Two-orbital bosons with pair exchange on the ABB chain at filling 2

Each site of the infinite ABB chain (the pattern A, B, B repeats) holds any number of bosons a and b, with n = n_a + n_b. An A site (1/3 of all) has 2 AB bonds, and a B site has 1 AB bond and 1 BB bond.
H = −Σ_AB K_ij − Σ_BB K_ij + Σ u_i, with K_ij = a_i†a_j + b_i†b_j + h.c. and u = (25/4)n(n − 1) − (5/4)(a†² + b†²)(a² + b²), to which B sites add 6n.
Bound e, the lowest energy per site at mean density ⟨n⟩ = 2.

Bounds and percentage ranges are rounded outwards (lower ends down, upper ends up), and the tail's coefficients down. Gaps and other percentages come from the printed numbers.

Anderson's bound writes H as a sum of overlapping cluster Hamiltonians h, each at least its lowest level. A chemical potential handles the density: replacing u by v = u − 15n shifts e by −30. Each h conserves N = Σ n, so small N can be diagonalized (levels at or near the minimum are rounded down, to certified floors). For the tail of large N, h is bounded by a sum of one-site floors, since ±K_ij ≤ n_i + n_j, and (a†² + b†²)(a² + b²) ≤ n² gives u ≥ −(25/4)n + 5n² before the shift on B.
An AB bond, from A to B, has h = −K₁₂ + ½v₁ + ½v₂. For N = 0…5 the lowest levels are 0, −7.803, −13.25, −16.696, −17.9279, −15.955. For whole n the floor is 2.5n² − 11.625n ≥ 5n − 27.375 on A and 2.5n² − 8.625n ≥ 5n − 18.375 on B, so h ≥ 5N − 45.75, which is at least −15.75 from N = 6 on.
A BB bond has h = −K₁₂ + ½(v₁ + v₂). For N = 0…4 the lowest levels are 0, −5.5, −9.866, −11.488, −11.7077. For whole n the floor is 2.5n² − 8.625n ≥ 3n − 13.25 on each end, so h ≥ 3N − 26.5, which is at least −11.5 from N = 5 on.
So e ≥ 30 + 2/3 × (−17.9279) + 1/3 × (−11.7077) ≥ 14.145.

For the star of bonds around an A site, let h be 0.95u − 15.51n at the centre, plus the mean of 0.34u − 4.7n − 1.24K over its 2 AB neighbours. For N = 0…9 the lowest levels are 0, −15.564, −24.109, −25.808, −27.24, −27.752, −27.8897, −26.76, −25.132, −22.673. For whole n the floor is 4.75n² − 22.6875n ≥ 3n − 34.3125 on the centre and 0.85n² − 3.0125n ≥ 3n − 10.45 on each of 2 tips, so h ≥ 3N − 55.2125, which is at least −25.2125 from N = 10 on.
For the star of bonds around a B site, let h be 0.63u − 10.55n at the centre, plus 0.025u − 0.135n − 0.38K for its AB neighbour, plus 0.2u − 2.88n − 0.5K for its BB neighbour. For N = 0…11 the lowest levels are 0, −6.84, −9.472, −10.979, −11.393, −11.555, −11.5699, −11.281, −10.819, −10.054, −9.117, −7.887. For whole n the floor is 3.15n² − 11.5875n ≥ 1.5n − 13.575 on the centre, 0.125n² − 0.67125n ≥ 1.5n − 9.41625 on one tip and n² − 3.43n ≥ 1.5n − 5.86 on one tip, so h ≥ 1.5N − 28.852, which is at least −10.852 from N = 12 on.
The stars add up to H with u replaced by u − 15.78n, so e ≥ 31.56 + 1/3 × (−27.8897) + 2/3 × (−11.5699) ≥ 14.550.

Trial states bound e from above. The best Gutzwiller product of one-site states that was found has probabilities P(0), P(1), … ≈ <0.001, 0.014, 0.803, 0.179, 0.004, <0.001, … with a condensate amplitude of 0.73 on A, and 0.001, 0.119, 0.845, 0.035, <0.001, … with a condensate amplitude of 0.63 on B. From its unrounded amplitudes, on-site energy 16.304 and hopping −0.873 give e ≤ 15.431. Products of clusters of 2 sites, holding 1/2 of the AB bonds and 1/2 of the BB bonds, give 15.130. A pair gas starts from n = 2 everywhere, each site in its lowest state, with energy 15.5. Exciting a bond to the normalized first-order correction to its two sites costs Δ = 7.819 and 25/2, with matrix element τ = 2.550 and 2√2 on AB and BB bonds. Let ψ be the square root of a distribution that excites disjoint bonds with weight y² each, y = 0.26 and 0.2. As ψ ≥ 0 and no off-diagonal element of H is positive, other hops can be dropped, and a bond that is excited with probability w adds at most w(Δ − 2τ/y). The monomer–dimer recursion gives w ≥ 0.05763 and 0.03415. With 2/3 and 1/3 bonds per site that adds at most −0.632, so e ≤ 14.868. Matrix-product states of bond dimension 2, 4 and 8 give 15.202, 14.884 and 14.741.

In the table, a cluster's bonds first have equal weights within a class, each with its share of its ends. Then each u, n and bond gets its own weight. The chemical potential is optimized for every entry. Sectors up to the listed N (lower for a row's smaller clusters) are certified one by one, on symmetric states, which hold the lowest level by Perron–Frobenius. Gaps from the reweighted bounds to 14.741 are relative to T = 1.49, the size of the hopping energy in the matrix-product state.
clusters | sites | N ≤ | states in the largest sector | e ≥ (equal) | e ≥ (reweighted) | gap | seconds
bonds | 2, 2 | 18 | 1330 | 14.145 | 14.264 | 32% | 1
stars | 3, 3 | 10 | 3003 | 14.488 | 14.551 | 13% | 1
pairs of adjacent bonds of one class + BB bonds | 3, 2 | 10 | 1547 | 14.439 | 14.460 | 19% | 0.5
4 consecutive sites | 4, 4 | 15 | 170544 | 14.586 | 14.681 | 4.0% | 180

Once averaged over the lattice's symmetries, a state has the same ⟨n⟩, ⟨u⟩ and ⟨K⟩ throughout each class, and reweighting exploits that. The optimum of the equally weighted 4 consecutive sites has these uncertified averages:
part | averages | its best share of the class's u or K
α: 2 A sites of degree 1 | ⟨n⟩ = 2.08, ⟨u⟩ = 9.42 | 0.14
β: 2 B sites of degree 2 | ⟨n⟩ = 1.92, ⟨u⟩ = 19.05 | 0.58
2 AB bonds α–β | ⟨K⟩ = 1.87 | 0.35
1 BB bond β–β | ⟨K⟩ = 1.36 | 0.62
γ: 1 B site of degree 1 | ⟨n⟩ = 1.87, ⟨u⟩ = 18.07 | 0.04
δ: 1 A site of degree 2 | ⟨n⟩ = 2.22, ⟨u⟩ = 12.26 | 0.86
ε: 1 B site of degree 2 | ⟨n⟩ = 1.94, ⟨u⟩ = 19.54 | 0.34
ζ: 1 B site of degree 1 | ⟨n⟩ = 1.97, ⟨u⟩ = 19.71 | 0.04
1 AB bond γ–δ | ⟨K⟩ = 2.13 | 0.23
1 AB bond δ–ε | ⟨K⟩ = 1.74 | 0.42
1 BB bond ε–ζ | ⟨K⟩ = 1.74 | 0.38
After reweighting, ⟨u⟩ = 11.00 on A sites, ⟨u⟩ = 19.06 on B sites, ⟨K⟩ = 1.79 on AB bonds and ⟨K⟩ = 1.49 on BB bonds. Leaving the weights of n, of u or of the bonds unoptimized gives 14.635, 14.637 or 14.643. With all weights free, also making equivalent sites agree on every P(n) up to n = 5 gives 14.682. Thus 14.682 ≤ e ≤ 14.741, and the Gutzwiller bound is too high by 46% to 51% of T.

With the hopping scaled by s, using reweighted stars:
s | e ≥ | Gutzwiller e ≤
1/4 | 15.447 | 15.501
1/2 | 15.277 | 15.501
3/4 | 14.977 (limited by the tail) | 15.501
5/4 | 14.013 | 15.095
3/2 | 13.386 | 14.599
2 | 11.945 | 13.349
As e is concave in s, the true hopping energy at s = 1 is at least (13.386 − 14.741)/0.5 = −2.71 and at most (14.741 − 15.277)/0.5 = −1.072.